Three bosons on a ring with a barrier

Three bosons (ħ = m = 1) move in the continuum on a ring of circumference 10, with −5 ≤ x ≤ 5, in the potential v(x) = 2χ[−0.5, 0.5], where χ is 1 on its interval and 0 elsewhere. They have the Rydberg-dressed repulsion w(r) = 0.5/[1 + r⁶] along the chord r = (10/π)|sin(πΔx/10)|. E is the lowest level without flux. What does a flux Φ of half a quantum do?

Bounds, including those on one-particle levels, are rounded outwards (lower ones down, upper ones up). Tabulated gaps come from the printed numbers.

The lowest one-particle levels are:
Φ | orbital | free wavenumber | energy to first order in v | certified at least
0 | 1 | 0 | 0 + 0.200 | 0.046
0 | 2, 3 | ±(1/5)π | 0.197 + 0.200 ± 0.187 | 0.207, 0.413
0 | 4, 5 | ±(2/5)π | 0.790 + 0.200 ± 0.151 | 0.826, 1.126
½ | 1, 2 | ±(1/10)π | 0.049 + 0.200 ± 0.197 | 0.051, 0.184
Dropping w gives E ≥ 3 × 0.046 = 0.138.

A preliminary trial state gives E ≤ 0.45. Bazley's inequality w ≥ P[P(w + c)⁻¹P]⁻¹P − c holds for any projection P and shift c > 0. If P keeps the orbital products with energy under the cutoff 0.45 + 3c, all others stay at or above 0.45, and a finite matrix gives the bound. Projected singly, the pairs in the orbitals (1,1,1), even or odd under exchange, would trade means for harmonic means:
pair | number | ⟨w⟩ | 1/⟨1/(w + 0.15)⟩ − 0.15
(1,1) even | 3 | 0.151 | 0.063
First order is about 0.138 + 3 × 0.151 ≈ 0.591. The cutoff 0.9 keeps eight states and gives 0.366. The best trial state's main configurations in the first eight orbitals have these uncertified weights.
orbitals | energy | in that matrix's lowest state | in the best trial state
(1,1,1) | 3 × 0.046 = 0.138 | 0.8723 | 0.7849
(1,2,2) | 0.046 + 2 × 0.207 = 0.460 | 0.0756 | 0.1022
(1,1,3) | 2 × 0.046 + 0.413 = 0.505 | 0.0437 | 0.0912
(1,3,3) | 0.046 + 2 × 0.413 = 0.872 | 0.0075 | 0.0079
(2,3,4) | 0.207 + 0.413 + 0.826 = 1.446 | left out | 0.0027
(1,4,4) | 0.046 + 2 × 0.826 = 1.698 | left out | 0.0026
(3,3,3) | 3 × 0.413 = 1.239 | left out | 0.0020
all others | – | 0.0009 | 0.0065

Rayleigh–Ritz gives upper bounds, and gaps are relative to w's effect, 0.308.
c | cutoff | states | lower | upper | gap | time
0.15 | 0.9 | 8 | 0.366 | 0.466 | 32% | 20 ms
0.5 | 1.95 | 24 | 0.429 | 0.452 | 7.5% | 20 ms
1 | 3.45 | 58 | 0.4423 | 0.4469 | 1.5% | 30 ms
2 | 6.45 | 150 | 0.44517 | 0.44585 | 0.22% | 30 ms
5 | 15.45 | 544 | 0.44560 | 0.44578 | 0.058% | 0.12 s
10 | 30.45 | 1475 | 0.445715 | 0.445741 | 0.0084% | 1.1 s
At the fixed cutoff 15.45, c = 0.25 gives 0.44411, c = 2.5 gives 0.44547, c = 5 gives 0.44560 and c = 5.5 gives only the omitted states' 15.45 − 3 × 5.5 = −1.05. Altogether 0.445715 ≤ E ≤ 0.445741. Even without w, the enclosures of the orbital energies would leave a gap of 8.2×10⁻⁶.

The same method encloses the other state.
state | bound without w | main orbitals and weight | lower | upper | minus E
lowest level at Φ = ½ | 0.153 | (1,1,1), 75% | 0.478026 | 0.478043 | [0.032285, 0.032328]
The flux raises the ground state by between 0.032285 and 0.032328.

Other repulsions give:
w | ground state at Φ = 0 | at Φ = ½ | shift
0.05/[1 + r⁶] | [0.18219, 0.18221] | [0.20095, 0.20097] | [0.01874, 0.01878]
0.125/[1 + r⁶] | [0.23978, 0.23982] | [0.26190, 0.26193] | [0.02208, 0.02215]
0.25/[1 + r⁶] | [0.32075, 0.32082] | [0.34741, 0.34749] | [0.02659, 0.02674]
0.75/[1 + r⁶] | [0.53968, 0.53998] | [0.57467, 0.57498] | [0.03469, 0.03530]